Exactly solvable pieces for the spin-1 Heisenberg model on a modulated star lattice, J = (1, −1/2, 1/4)

Spins 1 sit on an infinite star lattice with a periodic pattern of couplings. Its 2D cell has six sites (A1 to A3, B1 to B3), and B2(0,1) is B2 shifted by (0,1) cells. Each cell's nine bonds form three symmetry classes:
class 1, J₁ = 1: A1–A2, A1–A3, A2–A3 (making triangles)
class 2, J₂ = −1/2: B1–B2, B1–B3, B2–B3 (making triangles)
class 3, J₃ = 1/4: A1–B1, A2–B2(0,1), A3–B3(1,0) (making dimers)
H = Σ J Sᵢ·Sⱼ counts each bond once, with ħ = 1. Bound the ground-state energy per site, e.

Let cₖ be the mean of ⟨S·S⟩ over class k. The classes have 1/2, 1/2 and 1/2 bonds per site, so e = (1/2)c₁ − (1/4)c₂ + (1/8)c₃. An operator inequality on a small piece, averaged over its symmetry copies, constrains c₁, c₂ and c₃ in any state. Minimizing e under such constraints gives a lower bound. A piece's sites are numbered as listed, and a sum of spins shares its letter with its quantum number.

Single bonds allow −2 ≤ c₁, c₂, c₃ ≤ 1, so e ≥ −3/2, with the optimum c = (−2, 1, −2).

Stars.
(a) On the two-arm star {A1, A2, A3}, K = S₂+S₃ and T = S₁+K give S₁·K = (1/2)T(T+1) − (1/2)K(K+1) − 1, with minimum −3 at (K, T) = (2, 1) (next −2 at (1, 0), then −1 at (1, 1) and (2, 2)). Its two bonds of class 1 give 2c₁ ≥ −3, which the last optimum's −4 violates.
(b) On the three-arm star {A1, A2, A3, B1}, K = S₂+S₃+S₄ and T = S₁+K give S₁·K = (1/2)T(T+1) − (1/2)K(K+1) − 1, with minimum −4 at (K, T) = (3, 2) (next −3 at (2, 1), then −2 at (1, 0)). Its bonds 1–2, 1–3 (class 1) and 1–4 (class 3) give 2c₁ + c₃ ≥ −4, which the last optimum's −6 violates.
By c₂ ≤ 1, (a) and (b), e = (1/4)(−c₂) + (1/8)(2c₁) + (1/8)(2c₁ + c₃) ≥ −1/4 − 3/8 − 1/2 = −9/8, now at c = (−3/2, 1, −1).

Simplices.
(c) On the triangle {A1, A2, A3}, T = S₁+S₂+S₃ gives S₁·S₂ + S₁·S₃ + S₂·S₃ = (1/2)T(T+1) − 3, with minimum −3 at T = 0 (next −2 at 1, then 0 at 2). Its three bonds of class 1 give 3c₁ ≥ −3, which the last optimum's −9/2 violates.
By c₂ ≤ 1, (b) and (c), e = (1/4)(−c₂) + (1/8)(2c₁ + c₃) + (1/12)(3c₁) ≥ −1/4 − 1/2 − 1/4 = −1, now at c = (−1, 1, −2).

Pieces with weighted inner bonds.
(d) On the tailed triangle {A1, B1, A2, A3}, K = S₃+S₄, L = S₂+K and T = S₁+L give S₁·L + S₃·S₄ = (1/2)T(T+1) − (1/2)L(L+1) + (1/2)K(K+1) − 3, with minimum −4 at (K, L, T) = (0, 1, 0) and (1, 2, 1) (next −3). Its bonds 1–3, 1–4, 3–4 (class 1) and 1–2 (class 3) give 3c₁ + c₃ ≥ −4, which the last optimum's −5 violates.
By c₂ ≤ 1, (c) and (d), e = (1/4)(−c₂) + (1/24)(3c₁) + (1/8)(3c₁ + c₃) ≥ −1/4 − 1/8 − 1/2 = −7/8, now at c = (−1, 1, −1).

Trial states give upper bounds.
Point the spins in a plane, with A1 at 0°, A2 at 120°, A3 at 240°, B1 at 180°, B2 at 180°, B3 at 180°, and turn them by 240° and 120° per cell along the two axes. Then c₁ = cos 120°, c₂ = cos 0° and c₃ = cos 180°, so e ≤ −5/8 = −0.625.
Or isolate the triangle {A1, A2, A3} and the triangle {B1, B2, B3}, repeated in every cell. Rotation-averaged ground states make all other bonds vanish. On {A1, A2, A3}, the levels are those of (c). On {B1, B2, B3}, T = S₁+S₂+S₃ gives −(1/2)(S₁·S₂ + S₁·S₃ + S₂·S₃) = −(1/4)T(T+1) + 3/2, with minimum −3/2 at T = 3. So e ≤ (−3 − 3/2)/6 = −3/4 = −0.75.

Each row keeps the pieces above it, except in the last column. Gaps run from the exact fractions above to the −3/4 of the product of pieces, relative to its magnitude.
pieces added | inequalities kept for these pieces (the strongest for each left side) | e ≥ | gap | e ≥ from these and single bonds
single bonds | 6 | −1.5000 | 100% | −1.5000
stars | 6 | −1.1250 | 50% | −1.1250
simplices | 2 | −1.0000 | 33% | −1.0000
pieces with weighted inner bonds | 12 | −0.8750 | 17% | −0.8750
The last column also rests on:
  4c₁ ≥ −4, from weights 2 (2–3) and 1 (1–2, 1–3) on the triangle {A1, A2, A3}
  for simplices, e = (1/4)(−c₂) + (1/8)c₃ + (1/6)(3c₁) ≥ −1/4 − 1/4 − 1/2 = −1
  for pieces with weighted inner bonds, e = (1/4)(−c₂) + (1/32)(4c₁) + (1/8)(3c₁ + c₃) ≥ −1/4 − 1/8 − 1/2 = −7/8
Of the inequalities kept in all rows together, 15 aren't printed above, as no bound in the table needs them.

So −0.8750 ≤ e ≤ −0.7500. The product of pieces, with c = (−1, 1, 0), leaves slack 0 in c₂ ≤ 1, 0 in (c) and 1 in (d). Multiplied by 1/4, 1/24 and 1/8, that is 0%, 0% and 100% of the gap of 1/8. With e ≤ −3/4, single bonds and the lettered inequalities force −1.000 ≤ c₁ ≤ −0.500; c₂ ≥ 0.500; c₃ ≤ 0.000.